Extended Bose–Hubbard model on the triangular superlattice at filling 1/2

Each site of the infinite triangular superlattice (a triangular lattice with A on one of its three sublattices and B on the others) holds any number of bosons, n = b†b. An A site (1/3 of all) has 6 AB bonds, and a B site has 3 AB bonds and 3 BB bonds.
H = −Σ_AB K_ij − Σ_BB K_ij + (3/2) Σ_AB n_i n_j + (3/2) Σ_BB n_i n_j + Σ u_i, with K_ij = b_i†b_j + h.c. and u = 15n(n − 1), to which B sites add 12n.
Bound e, the lowest energy per site at mean density ⟨n⟩ = 1/2.

Bounds and percentage ranges are rounded outwards (lower ends down, upper ends up). Gaps and other percentages come from the printed numbers.

Anderson's bound writes H as a sum of overlapping cluster Hamiltonians h, each at least its lowest level. A chemical potential handles the density: replacing u by v = u − 6n shifts e by −3. Each h conserves N = Σ n, so small N can be diagonalized (levels at or near the minimum are rounded down, to certified floors). For the tail of large N, h is bounded by a sum of one-site floors, since ±K_ij ≤ n_i + n_j, and n_i n_j ≥ 0.
An AB bond, from A to B, has h = −K₁₂ + (3/2)n₁n₂ + (1/6)v₁ + (1/6)v₂. On |0, 2⟩, |1, 1⟩, |2, 0⟩ it is [7, −√2, 0; −√2, 3/2, −√2; 0, −√2, 3]. For N = 0…2 the lowest levels are 0, −1.4143, 0.421. For whole n the floor is 2.5n² − 4.5n ≥ 3n − 5 on A and 2.5n² − 2.5n ≥ 3n − 3 on B, so h ≥ 3N − 8, which is at least 1 from N = 3 on.
A BB bond has h = −K₁₂ + (3/2)n₁n₂ + (1/6)(v₁ + v₂). On |1, 1⟩, |2, 0⟩ (symmetrized) it is [7/2, −2; −2, 7]. For N = 0…2 the lowest levels are 0, −0.0001, 2.592. For whole n the floor is 2.5n² − 2.5n ≥ 0 on each end, so h ≥ 0 for all N.
So e ≥ 3 + 2 × (−1.4143) − 0.0001 ≥ 0.171.

For the star of bonds around an A site, let h be 0.87u − 11.73n at the centre, plus the mean of 1.02u − 16.66n − 4.8K + 7.92n n_centre over its 6 AB neighbours. For N = 0…5 the lowest levels are 0, −12.069, −12.3295, −12.306, −12.047, −11.561, and none is below −10.810 from there to N = 10. For whole n the floor is 13.05n² − 29.58n ≥ 3.6n − 20.13 on the centre and 2.55n² − (613/150)n ≥ 3.6n − 388/75 on each of 6 tips, so h ≥ 3.6N − 51.17, which is at least −11.57 from N = 11 on.
For the star of bonds around a B site, let h be 0.35u − 3.28n at the centre, plus the mean of 0.065u − 0.375n − 0.6K + 0.54n n_centre over its 3 AB neighbours, plus the mean of 0.14u − 0.87n − 1.5K + 2.25n n_centre over its 3 BB neighbours. For N = 0…7 the lowest levels are 0, −0.462, −0.638, −0.732, −0.7342, −0.513, −0.134, 0.357, and none is below 0.926 from there to N = 11. For whole n the floor is 5.25n² − 6.43n ≥ 1.05n − 2.23 on the centre, 0.325n² − 0.65n ≥ 1.05n − 2.175 on each of 3 tips and 0.7n² − 0.93n ≥ 1.05n − 1.28 on each of 3 tips, so h ≥ 1.05N − 12.595, which is at least 0.005 from N = 12 on.
The stars add up to H with u replaced by u − 12.48n, so e ≥ 6.24 + 1/3 × (−12.3295) + 2/3 × (−0.7342) ≥ 1.640.

Trial states bound e from above. The best Gutzwiller product of one-site states that was found has probabilities P(0), P(1), … ≈ 0.042, 0.920, 0.038, <0.001, … with |⟨b⟩| = 0.47 on A, and 0.751, 0.246, 0.003, <0.001, … with |⟨b⟩| = 0.47 on B. From its unrounded amplitudes, on-site energy 2.454, neighbours' interaction 0.848 and hopping −1.305 give e ≤ 1.997. Products of clusters of 2 sites, holding 1/6 of the AB bonds and 1/6 of the BB bonds, give 1.975. Those of 3 sites, holding 1/3 of the AB bonds and 1/3 of the BB bonds, give 1.949. Those of 4 sites, holding 5/12 of the AB bonds and 5/12 of the BB bonds, give 1.935.

In the table, a cluster's bonds first have equal weights within a class, each with its share of its ends. Then each u, n, K_ij and n_i n_j gets its own weight. The chemical potential is optimized for every entry. Sectors up to the listed N are certified one by one, on symmetric states, which hold the lowest level by Perron–Frobenius. A star's rim is the bonds among its tips. Gaps from the reweighted bounds to 1.935 are relative to T = 1.37, the size of the hopping energy in the cluster product.
clusters | sites | N ≤ | states in the largest sector | e ≥ (equal) | e ≥ (reweighted) | gap | seconds
bonds | 2, 2 | 24 | 25 | 0.171 | 0.846 | 79% | 0.3
triangles | 3 | 5 | 12 | 1.382 | 1.382 | 40% | 0.05
two triangles on one bond | 4, 4 | 6 | 50 | 1.346 | 1.482 | 33% | 0.3
stars | 7, 7 | 12 | 1387 | 1.469 | 1.645 | 21% | 1
stars with their rims | 7, 7 | 10 | 1506 | 1.581 | 1.677 | 19% | 0.9

Once averaged over the lattice's symmetries, a state has the same ⟨n⟩, ⟨u⟩ and ⟨K⟩ throughout each class, and reweighting exploits that. The optimum of the equally weighted stars with their rims has these uncertified averages:
part | averages | its best share of the class's u or K
α: 1 A site of degree 6 | ⟨n⟩ = 0.95, ⟨u⟩ = 1.25 | 0.99
β: 6 B sites of degree 3 | ⟨n⟩ = 0.34, ⟨u⟩ = 4.18 | 0.99
6 AB bonds α–β | ⟨K⟩ = 0.65 | 0.99
6 BB bonds β–β | ⟨K⟩ = 0.62 | 1.00
γ: 1 B site of degree 6 | ⟨n⟩ = 0.22, ⟨u⟩ = 2.70 | 0.01
δ: 3 A sites of degree 3 | ⟨n⟩ = 0.96, ⟨u⟩ = 0.85 | 0.01
ε: 3 B sites of degree 3 | ⟨n⟩ = 0.17, ⟨u⟩ = 2.13 | <0.01
3 AB bonds γ–δ | ⟨K⟩ = 0.51 | 0.01
3 BB bonds γ–ε | ⟨K⟩ = 0.37 | <0.01
6 AB bonds δ–ε | ⟨K⟩ = 0.51 | <0.01
After reweighting, ⟨u⟩ = 1.02 to 1.18 on A sites, ⟨u⟩ = 3.26 to 3.30 on B sites, ⟨K⟩ = 0.58 on AB bonds and ⟨K⟩ = 0.51 on BB bonds. Leaving the weights of n, of u or of the bonds unoptimized gives 1.614, 1.628 or 1.604. With all weights free, also making equivalent sites agree on every P(n) up to n = 4 gives 1.678. Thus 1.678 ≤ e ≤ 1.935, and the Gutzwiller bound is too high by 4.5% to 24% of T.

With the hopping scaled by s, using reweighted stars with their rims:
s | e ≥ | Gutzwiller e ≤ | its largest |⟨b⟩|
1/4 | 2.606 | 2.710 | 0.50
1/2 | 2.375 | 2.537 | 0.45
3/4 | 2.063 | 2.296 | 0.46
5/4 | 1.228 | 1.643 | 0.56
3/2 | 0.724 | 1.231 | 0.63
2 | −0.389 | 0.247 | 0.72
As e is concave in s, the true hopping energy at s = 1 is at least (−0.389 − 1.935)/1 = −2.324 and at most (1.935 − 2.606)/0.75 < −0.894.